21 particles with the Gaussian core exp(−4r²) in a periodic 3D cell

21 identical classical particles lie in a periodic cell of volume 21, which is a cube. They and their images interact by v(r) = exp(−4r²). Enclose e₀, the least value of the energy per particle e.

Bounds are rounded outwards (lower ones down, upper ones up). Gaps come from the printed bounds.

The edges are 2.759, 2.759, 2.759, and the wave exp(2πik·x) with indices (n₁ n₂ n₃) has k² = q/7.612, where q = n₁² + n₂² + n₃². Take Ewald's split v = s + w with s = v and w = 0, as this Gaussian is narrow, and let a hat denote the Fourier transform. Then e = b + ½ Σ s(r) + ½ Σ m ŵ(k). The first sum is over a particle's partners and images, averaged over particles, and the second over k ≠ 0, with m = |Σ exp(2πik·x)|²/441. The constant is b = [ŵ(0) − w(0)]/2 = 0. Both sums are nonnegative, so e₀ ≥ 0.

A Bravais lattice fits if its reciprocal basis has integer indices with determinant ±21. The best found are:
basis | q | first three r (partners) | ½ Σ s | e, at most
(2 −1 −2) (1 2 −2) (1 0 3) | 9, 9, 10 | 1.059 (4), 1.13 (4), 1.182 (2) | 0.0406 | 0.0406
(1 −1 −2) (2 2 −1) (2 −1 2) | 6, 9, 9 | 0.929 (2), 0.956 (2), 1.182 (2) | 0.0646 | 0.0646
(2 −1 1) (2 2 1) (1 −1 −3) | 6, 9, 11 | 0.881 (2), 1.067 (2), 1.138 (2) | 0.06561 | 0.0657
(1 −1 −2) (2 1 2) (1 −3 1) | 6, 9, 11 | 0.881 (2), 1.034 (2), 1.197 (2) | 0.0664 | 0.0664
None of 304 numerical descents beats the first.

Following Delsarte and Yudin, move a function g(x) = Σ g_k cos(2πk·x)/21 from the first sum to the second. Both stay nonnegative if g lies below s summed over images and g_k ≥ −ŵ(k), and the bound rises by [g₀ − g(0)]/2. Linear programs find g, and Taylor bounds on boxes prove the inequality. Gaps are relative to the 0.0406 between b and the upper bound. The relaxed (dual) optimum can give an unused wave an impossible m ≤ −0.002, and the first with k² < 5.5 is named.
q up to | waves | lower bound | gap | violated | seconds
2 | 18 | 0.0039 | 90% | m(1 1 1) = −0.62 | 0.2
5 | 56 | 0.0316 | 22% | m(2 1 1) = −0.084 | 0.4
9 | 122 | 0.0366 | 9.9% | m(4 0 0) = −0.044 | 0.4
18 | 340 | 0.0375 | 7.6% | m(3 3 1) = −0.14 | 0.5
27 | 618 | 0.0377 | 7.1% | m(5 2 2) = −0.023 | 1.1
37 | 948 | 0.0377 | 7.1% | m(6 1 1) = −0.022 | 0.8
So 0.0377 ≤ e₀ ≤ 0.0406.

Some waves of the best certificate, with m averaged over those related by symmetry (uncertified; 0 means zero within the solvers' tolerance):
indices | number | q | k | g_k | m, relaxed | m, trial
(1 0 0) | 6 | 1 | 0.362 | 0.179 | 0 | 0
(1 1 0) | 12 | 2 | 0.513 | 0.111 | 0 | 0
(1 1 1) | 8 | 3 | 0.628 | 0.0665 | 0 | 0
(2 0 0) | 6 | 4 | 0.725 | 0.0378 | 0 | 0
(2 1 0) | 24 | 5 | 0.810 | 0.0207 | 0 | 0
(2 1 1) | 24 | 6 | 0.888 | 0.00991 | 0 | 0
(2 2 0) | 12 | 8 | 1.025 | 0.00094 | 0 | 0
(2 2 1) | 24 | 9 | 1.087 | 0 | 0.20 | 0.25
(3 0 0) | 6 | 9 | 1.087 | 0 | 0.0088 | 0
(3 1 0) | 24 | 10 | 1.146 | 0 | 0.18 | 0.17
(3 1 1) | 24 | 11 | 1.202 | 0 | 0.12 | 0.083
(2 2 2) | 8 | 12 | 1.256 | 0 | 0.12 | 0
(3 2 0) | 24 | 13 | 1.307 | 0 | 0.022 | 0
(3 3 2) | 24 | 22 | 1.700 | 0.00020 | 0 | 0.083
Over all waves, and from unrounded values, the trial's ½ Σ (ŵ + g_k) m is 17% of the gap, with 7% from (3 3 2), and its pairs' s − g is the rest.

The infinite fcc crystal has e = 0.0390. That lies within the enclosure, so no frustration is proved.